The saturation field of a Heisenberg magnet on an infinite decorated chain of four sites per cell

Site i has spin sᵢ and spin vector Sᵢ (ħ = 1). H is the sum of h over all shifts of the site numbers by multiples of 4. When −BΣᵢ Sᵢᶻ is added, the fully polarized state is a ground state exactly when B ≥ B*. Enclose B* for
  (a) h = 2S₁·S₂ + S₂·S₃ + S₂·S₆ + S₃·S₄ + 2S₄·S₅ + 2S₄·S₆ + 2S₄·S₇ + S₄·S₈, with all spins 1/2
  (b) h = S₁·S₂ + S₂·S₃ + S₂·S₆ + S₃·S₄ + S₄·S₅ + S₄·S₆ + S₄·S₇ + S₄·S₈, with all spins 3/2
  (c) h = S₁·S₂ + S₂·S₃ + S₂·S₆ + S₃·S₄ + S₄·S₅ + S₄·S₆ + S₄·S₇ + S₄·S₈, with spin 1/2 on sites 1 and 2; 5/2 on sites 3 and 4
  (d) h = S₁·S₂ + S₂·S₃ + S₂·S₆ + S₃·S₄ + S₄·S₅ + S₄·S₆ + S₄·S₇ + S₄·S₈, with all spins 1

Bounds are rounded outwards (lower ones down, upper ones up). Percentages come from the rounded numbers as printed.

(a) Put nᵢ = sᵢ − Sᵢᶻ ≥ 0 and let J be the couplings. Counted from the polarized state, the energy is Σ Jnᵢnⱼ + Σ (B − Σⱼ Jsⱼ)nᵢ plus the transverse exchange. With |A|² = A†A, that exchange is the cross part of W/2, where
  W = |S₂⁺ + S₆⁺|² + (2/7)|S₄⁺ + 2S₆⁺|² + (1/7)|S₄⁺ + 3S₆⁺|² + (2/3)|S₄⁺ + 3S₅⁺ + S₆⁺|² + (1/3)|S₄⁺ + S₆⁺ + 3S₇⁺|² + |S₄⁺ + S₇⁺ + S₈⁺|² + translates.
The rest of W is Σ κᵢSᵢ⁻Sᵢ⁺, and Sᵢ⁻Sᵢ⁺ = nᵢ(2sᵢ + 1 − nᵢ) ≤ 2sᵢnᵢ. Both W and Σ Jnᵢnⱼ are nonnegative and can be dropped. So no number of flips lowers the energy once B ≥ Σⱼ Jsⱼ + κᵢsᵢ at every site:
site | Σⱼ Jsⱼ | κᵢ | field
1 | 2 | 6 | 5
2 | 7/2 | 1 + 1 + 8/7 + 9/7 + 2/3 + 1/3 = 38/7 | 87/14
3 | 2 | 3 + 1 = 4 | 4
4 | 9/2 | 2/7 + 1/7 + 2/3 + 1/3 + 1 + 1 = 24/7 | 87/14
So B* ≤ 87/14.

One magnon, made by Σ uᵢSᵢ⁻, lowers the energy if B < Σ Jsᵢsⱼ(uᵢ − uⱼ)²/Σ sᵢuᵢ². With u = (1, 3, 0, 6), changing sign from cell to cell,
  B* ≥ [(1/2)·2² + (1/4)·3² + 6² + (1/2)·7² + (1/2)·9² + (1/4)·12²]/[(1/2)·1² + (1/2)·3² + (1/2)·6²] = 565/92 ≥ 6.1413.

Hence 6.1413 ≤ B* ≤ 6.2143, a gap of 1.2% of the lower bound.

(b) Now
  W = (1/4)|S₂⁺ + 4S₃⁺|² + |S₂⁺ + S₆⁺|² + (7/48)|S₄⁺ + 2S₆⁺|² + (1/16)|2S₄⁺ + 3S₆⁺|² + (1/3)|S₄⁺ + 3S₅⁺ + S₆⁺|² + |S₄⁺ + S₇⁺ + S₈⁺|² + translates.
It is enough that B reach these fields:
site | Σⱼ Jsⱼ | κᵢ | field
1 | 3 | 3 | 15/2
2 | 15/2 | 1/4 + 1 + 1 + 7/12 + 9/16 + 1/3 = 179/48 | 419/32
3 | 9/2 | 4 + 1 = 5 | 12
4 | 9 | 7/48 + 1/4 + 1/3 + 1 + 1 = 131/48 | 419/32
So B* ≤ 419/32.

With u = (0, 4, −1, 6), changing sign from cell to cell,
  B* ≥ [(9/4)·4² + (9/2)·5² + (9/4)·8² + (9/4)·7² + (9/4)·6² + (9/4)·10² + (9/4)·12²]/[(3/2)·4² + (3/2)·1² + (3/2)·6²] = 1377/106 ≥ 12.9905.

Hence 12.9905 ≤ B* ≤ 13.0938, a gap of 0.80% of the lower bound.

(c) Now
  W = |S₂⁺ + S₃⁺|² + |S₂⁺ + S₆⁺|² + (1/6)|S₄⁺ + 4S₅⁺|² + (1/6)|S₄⁺ + 4S₆⁺|² + (1/9)|S₄⁺ + 3S₅⁺ + 3S₆⁺|² + |S₄⁺ + S₇⁺ + S₈⁺|² + translates.
It is enough that B reach these fields:
site | Σⱼ Jsⱼ | κᵢ | field
1 | 3 | 8/3 + 1 = 11/3 | 29/6
2 | 13/2 | 1 + 1 + 1 + 8/3 + 1 = 20/3 | 59/6
3 | 11/2 | 1 + 1 = 2 | 21/2
4 | 11 | 1/6 + 1/6 + 1/9 + 1 + 1 = 22/9 | 154/9
So B* ≤ 154/9.

With u = (1, 1, 0, 5), changing sign from cell to cell,
  B* ≥ [(5/4)·1² + (1/4)·2² + (25/2)·5² + (5/2)·6² + (25/4)·10²]/[1² + (5/2)·5²] = 4119/254 ≥ 16.2165.

Hence 16.2165 ≤ B* ≤ 17.1112, a gap of 5.5% of the lower bound.

(d) Now
  W = (1/4)|S₂⁺ + 4S₃⁺|² + |S₂⁺ + S₆⁺|² + (7/48)|S₄⁺ + 2S₆⁺|² + (1/16)|2S₄⁺ + 3S₆⁺|² + (1/3)|S₄⁺ + 3S₅⁺ + S₆⁺|² + |S₄⁺ + S₇⁺ + S₈⁺|² + translates.
It is enough that B reach these fields:
site | Σⱼ Jsⱼ | κᵢ | field
1 | 2 | 3 | 5
2 | 5 | 1/4 + 1 + 1 + 7/12 + 9/16 + 1/3 = 179/48 | 419/48
3 | 3 | 4 + 1 = 5 | 8
4 | 6 | 7/48 + 1/4 + 1/3 + 1 + 1 = 131/48 | 419/48
So B* ≤ 419/48.

With u = (0, 4, −1, 6), changing sign from cell to cell,
  B* ≥ [4² + 2·5² + 8² + 7² + 6² + 10² + 12²]/[4² + 1² + 6²] = 459/53 ≥ 8.6603.

Hence 8.6603 ≤ B* ≤ 8.7292, a gap of 0.80% of the lower bound.